Three electrons on a ring with a barrier

Three electrons (ħ = m = 1) move in the continuum on a ring of circumference 6, with −3 ≤ x ≤ 3, in the potential v(x) = χ[−0.25, 0.25], where χ is 1 on its interval and 0 elsewhere. They have the softened Coulomb repulsion w(r) = 2/√(r² + 0.0625) along the chord r = (6/π)|sin(πΔx/6)|. E is the lowest doublet without flux. What does a flux Φ of half a quantum do?

Bounds, including those on w and one-electron levels, are rounded outwards (lower ones down, upper ones up). Gaps come from the printed numbers.

The lowest one-electron levels are:
Φ | orbital | free wavenumber | energy to first order in v | certified at least
0 | 1 | 0 | 0 + 0.083 | 0.057
0 | 2, 3 | ±(1/3)π | 0.548 + 0.083 ± 0.080 | 0.551, 0.704
0 | 4, 5 | ±(2/3)π | 2.193 + 0.083 ± 0.069 | 2.207, 2.351
½ | 1, 2 | ±(1/6)π | 0.137 + 0.083 ± 0.082 | 0.137, 0.269
½ | 3, 4 | ±(1/2)π | 1.234 + 0.083 ± 0.075 | 1.241, 1.394
Dropping w gives E ≥ 2 × 0.057 + 0.551 = 0.665, and w ≥ w(6/π) ≥ 1.038 for each of three pairs raises that to 3.779.

A preliminary trial state gives E ≤ 5.54. Bazley's inequality w ≥ P[P(w + c)⁻¹P]⁻¹P − c holds for any projection P and shift c > 0. If P keeps the orbital products with energy under the cutoff 5.54 + 3c, all others stay at or above 5.54, and a finite matrix gives the bound. Projected singly, the pairs in the orbitals (1,1,2), even or odd under exchange, would trade means for harmonic means:
pair | number | ⟨w⟩ | 1/⟨1/(w + 0.7)⟩ − 0.7
(1,1) even | 1 | 2.366 | 1.756
(1,2) odd | 1.5 | 2.295 − 1.003 ≈ 1.292 | 1.232
(1,2) even | 0.5 | 2.295 + 1.003 ≈ 3.298 | 2.490
First order is about 0.665 + 2.366 + 1.5 × 1.292 + 0.5 × 3.298 ≈ 6.618. The cutoff 7.64 keeps 66 doublets and gives 5.517. The best trial state's main configurations in the first eight orbitals have these uncertified weights.
orbitals | energy | in that matrix's lowest state | in the best trial state
(1,1,2) | 2 × 0.057 + 0.551 = 0.665 | 0.6954 | 0.6843
(2,3,3) | 0.551 + 2 × 0.704 = 1.959 | 0.1390 | 0.1412
(1,2,5) | 0.057 + 0.551 + 2.351 = 2.959 | 0.0508 | 0.0530
(1,3,4) | 0.057 + 0.704 + 2.207 = 2.968 | 0.0494 | 0.0516
(1,2,3) | 0.057 + 0.551 + 0.704 = 1.312 | 0.0395 | 0.0396
(1,1,4) | 2 × 0.057 + 2.207 = 2.321 | 0.0070 | 0.0072
(2,4,4) | 0.551 + 2 × 2.207 = 4.965 | 0.0041 | 0.0050
all others | – | 0.0148 | 0.0181

Rayleigh–Ritz gives upper bounds, and gaps are relative to w's effect, 4.87.
c | cutoff | states | lower | upper | gap | time
0.7 | 7.64 | 66 | 5.517 | 5.539 | 0.45% | 30 ms
3 | 14.54 | 186 | 5.5283 | 5.5340 | 0.12% | 50 ms
7 | 26.54 | 451 | 5.5312 | 5.5329 | 0.035% | 0.12 s
15 | 50.54 | 1244 | 5.53219 | 5.53247 | 0.0057% | 0.86 s
So 5.53219 ≤ E ≤ 5.53247. The trial state has ⟨Σw⟩ ≈ 4.30 and largest natural occupations 1.552, 0.943, 0.382, 0.067.

The same method encloses the other states.
state | bound without w | main orbitals and weight | lower | upper | minus E
lowest quartet at Φ = 0 | 1.312 | (1,2,3), 98% | 5.497626 | 5.497665 | [−0.034844, −0.034525]
lowest doublet at Φ = ½ | 0.543 | (1,1,2), 67% | 5.40953 | 5.40981 | [−0.12294, −0.12238]
lowest quartet at Φ = ½ | 1.647 | (1,2,3), 98% | 5.818313 | 5.818345 | [0.285843, 0.286155]
The flux lowers the ground state by between 0.087816 and 0.088135. The ground state is a quartet at Φ = 0 and a doublet at Φ = ½.

Other repulsions give:
w | ground state at Φ = 0 | at Φ = ½ | shift
0.2/√(r² + 0.0625) | doublet [1.24408, 1.24424] | doublet [1.12606, 1.12623] | [−0.11818, −0.11785]
0.5/√(r² + 0.0625) | doublet [2.05373, 2.05431] | doublet [1.93719, 1.93776] | [−0.11712, −0.11597]
1/√(r² + 0.0625) | doublet [3.2909, 3.2920] | doublet [3.17291, 3.17390] | [−0.11909, −0.11700]
3/√(r² + 0.0625) | quartet [7.53226, 7.53251] | doublet [7.50847, 7.50937] | [−0.02404, −0.02289]